The ground-state spin of V₁₄ as a gyroelongated hexagonal bipyramid

Sites 1, 4, 7, 10 are V⁴⁺ (s = 1/2); sites 2, 3, 5, 6, 8, 9, 11, 12, 13, 14 are V³⁺ (s = 1). H = Σ J Sᵢ·Sⱼ over 36 bonds (model values, cm⁻¹):
J = 20 on 1–2, 1–6, 1–7, 1–8, 1–13, 3–4, 3–10, 4–5, 4–10, 4–11, 4–13, 6–7, 7–8, 7–12, 7–14, 9–10, 10–11, 10–14
J = −10 on 2–3, 2–8, 2–9, 2–13, 3–9, 3–13, 5–6, 5–11, 5–12, 5–13, 6–12, 6–13, 8–9, 8–14, 9–14, 11–12, 11–14, 12–14
Without diagonalizing, which total spin from 0 to 12 has the least energy E(S)? M is the total Sᶻ.

Bounds, including those in the coupled state's steps, are rounded outwards (lower ones down, upper ones up). Differences and the percentage come from the printed bounds.

Lieb–Mattis fails on the loop 1–6–7–1, with its 3 antiferromagnetic bonds. A best collinear state turns 2, 3, 5, 6, 8, 9, 11, 12, 13, 14 down and frustrates 1–7, 4–10, for an energy −350 + 2×10 = −330 and |M| = 8.

S(A) sums the spins on the sites A, and a ⊗ b → c gives the sizes of two spins and of their sum. In a coupled state Sᵢ acts as gᵢS(A) (projection theorem), with g = 1 at first. Joining A to B adds the energy K times the product S(A)·S(B), where K = Σ J gᵢgⱼ over the bonds between them:
  Align S(3,5,11,13) to 4: g = 1/4, inner bonds −3×10×1 = −30.
  Align S(6,8,12,14) to 4: g = 1/4, inner bonds −3×10×1 = −30.
  S(6,8,12,14) with S₇, 4 ⊗ 1/2 → 7/2: product (15.75 − 20 − 0.75)/2 = −2.5, K = 4×20×(1/4) = 20, energy −50; g scales by (20 − 2.5)/15.75 = 10/9 and −1/9.
  S₂ with S(6,7,8,12,14), 1 ⊗ 7/2 → 9/2: product (24.75 − 2 − 15.75)/2 = 3.5, K = −10×(5/18) = −25/9, energy −175/18; g scales by (2 + 3.5)/24.75 = 2/9 and 7/9.
  S(3,5,11,13) with S₄, 4 ⊗ 1/2 → 7/2: product (15.75 − 20 − 0.75)/2 = −2.5, K = 4×20×(1/4) = 20, energy −50; g scales by (20 − 2.5)/15.75 = 10/9 and −1/9.
  S(2,6,7,8,12,14) with S(3,4,5,11,13), 9/2 ⊗ 7/2 → 8: product (72 − 24.75 − 15.75)/2 = 15.75, K = −2×10×(2/9)×(5/18) − 5×10×(35/162)×(5/18) < −4.23525, energy < −66.705; g scales by (24.75 + 15.75)/72 = 9/16 and 7/16.
  S₁ with S(2…8,11,12,13,14), 1/2 ⊗ 8 → 15/2: product (63.75 − 0.75 − 72)/2 = −4.5, K = 20×(1/8) + 3×20×(35/288) + 20×(−7/144) = 635/72, energy −39.6875; g scales by (0.75 − 4.5)/63.75 = −1/17 and 18/17.
  S(1…8,11,12,13,14) with S₉, 15/2 ⊗ 1 → 17/2: product (80.75 − 63.75 − 2)/2 = 7.5, K = −10×(9/68) − 3×10×(35/272) = −705/136, energy < −38.878; g scales by (63.75 + 7.5)/80.75 = 15/17 and 2/17.
  S(1…9,11,12,13,14) with S₁₀, 17/2 ⊗ 1/2 → 8: product (72 − 80.75 − 0.75)/2 = −4.75, K = 3×20×(525/4624) + 20×(−105/2312) + 20×(2/17) = 9545/1156, energy < −39.220.
So min E ≤ −2×30 − 2×50 − 175/18 − 66.705 − 39.6875 − 38.878 − 39.220 < −354.21, with S = 8. A matrix-product state certifies E(8) ≤ −363.88. Any sector with a lower bound above that is out.

Split H − 94M into solvable pieces, whose minima add up to a lower bound. M′ is a piece's own M:
  8 S₁·S₁₃ − 12M′ is least at 1/2 ⊗ 1 → 1/2: 8×(−1) − 12×(1/2) = −14; likewise S₄·S₁₃, S₇·S₁₄ and S₁₀·S₁₄
  −10 S₂·S₃ − 14M′ is least at 1 ⊗ 1 → 2: 10×(−1) − 14×2 = −38; likewise S₅·S₆, S₈·S₉ and S₁₁·S₁₂
  −10 S₂·S₈ is least at 1 ⊗ 1 → 2: 10×(−1) = −10; likewise S₃·S₉, S₅·S₁₁ and S₆·S₁₂
  −10 S₂·S₉ is least at 1 ⊗ 1 → 2: 10×(−1) = −10; likewise S₅·S₁₂
  −10 S₂·S₁₃ − M′ is least at 1 ⊗ 1 → 2: 10×(−1) − 1×2 = −12; likewise S₅·S₁₃, S₉·S₁₄ and S₁₂·S₁₄
  −10 S₃·S₁₃ is least at 1 ⊗ 1 → 2: 10×(−1) = −10; likewise S₆·S₁₃, S₈·S₁₄ and S₁₁·S₁₄
  8 S₁·S(2,13) − 20M′ is least at 1/2 ⊗ 2 → 3/2: 8×(−1.5) − 20×(3/2) = −42; likewise S₄·S(5,13), S₇·S(12,14) and S₁₀·S(9,14)
  8 S₁·S(2,6,8) − 28M′ is least at 1/2 ⊗ 3 → 5/2: 8×(−2) − 28×(5/2) = −86; likewise S₄·S(3,5,11), S₇·S(6,8,12) and S₁₀·S(3,9,11)
  2 S₁·S(2,6,13) − 7M′ is least at 1/2 ⊗ 3 → 5/2: 2×(−2) − 7×(5/2) = −21.5; likewise S₄·S(3,5,13), S₇·S(8,12,14) and S₁₀·S(9,11,14)
  2 S₁·S(2,8,13) − 7M′ is least at 1/2 ⊗ 3 → 5/2: 2×(−2) − 7×(5/2) = −21.5; likewise S₄·S(5,11,13), S₇·S(6,12,14) and S₁₀·S(3,9,14)
  5 S(1,6,7)² − 10M′ is least at spin 0: 5×0 − 10×0 = 0; likewise S(1,7,8)², S(3,4,10)² and S(4,10,11)²
Bonds in several pieces get their full J: 2×8 + 2×2 = 20 on 1–2, 1–13; 10 + 8 + 2 = 20 on 1–6, 1–8; 2×10 = 20 on 1–7 (and bonds equivalent by symmetry). The pieces' fields total 28 + 20 + 12 + 2×10 + 2×7 = 94 on 1, 4, 7, 10; 28 + 20 + 14 + 2×7 + 1 = 77 on 2, 5, 9, 12; 2×28 + 14 + 10 + 2×7 = 94 on 3, 6, 8, 11; 2×20 + 2×12 + 4×7 + 2×1 = 94 on 13, 14. The field missing on single spins costs at most 4×17×1 = 68. Subtract the squares' s(s+1) terms, 70. The sum is −4×14 − 4×38 − 4×10 − 2×10 − 4×12 − 4×10 − 4×42 − 4×86 − 4×21.5 − 4×21.5 − 68 − 70 = −1178, so at M = S, E(S) ≥ −1178 + 94S. That reaches −363.88 at S ≈ 8.66, and excludes S ≥ 9.

A moment bound minimizes ⟨H⟩ requiring only ⟨O†O⟩ ≥ 0 for spin polynomials O of a given degree, and that S² acts as S(S+1) in the moments used. Optimality adds two facts about a sector's lowest state: ⟨[H, Sᵢ·Sⱼ×Sₖ]⟩ = 0, and ⟨[O, [H, O]]⟩ ≥ 0 for O = Σ c Sᵢ·Sⱼ. Certified bounds on E(S) (costs are for S = 8), with a dash where one wasn't run:
S | multiplets | degree 1 (28 moments, <0.1 s) ≥ | degree 2 (1036, 1 s) ≥ | + optimality (1036, 2 s) ≥ | trial ≤
0 | 7986 | −420.45 | −237.78 | – | –
1 | 21,309 | −432.47 | −244.52 | – | –
2 | 28,051 | −452.08 | −255.40 | – | –
3 | 27,454 | −476.67 | −269.28 | – | –
4 | 21,726 | −504.93 | −285.50 | – | –
5 | 14,279 | −536.17 | −303.63 | – | –
6 | 7841 | −569.95 | −323.26 | – | –
7 | 3576 | −605.95 | −343.81 | −343.21 | −340.89
8 | 1332 | −642.53 | −364.41 | −364.20 | −363.88
9 | 393 | −678.91 | −295.26 | −294.81 | −292.43
The spins not listed are already excluded.

Degree 1 removes none; degree 2 removes S = 0 to 7. E(8) is enclosed to 0.32 cm⁻¹ (0.088% of 363.88). So the ground state has S = 8, as the collinear state suggests. The lowest level of another spin lies between −343.21 + 363.88 = 20.67 and −340.89 + 364.2 = 23.31 cm⁻¹ higher.

Uncertified mean ⟨Sᶻᵢ⟩ at M = S = 8 in the last relaxation (trial state in brackets): −0.41 (−0.41) on {1,4,7,10}, 0.97 (0.97) on {2,5,9,12}, 0.96 (0.96) on {3,6,8,11}, 0.96 (0.96) on {13,14}.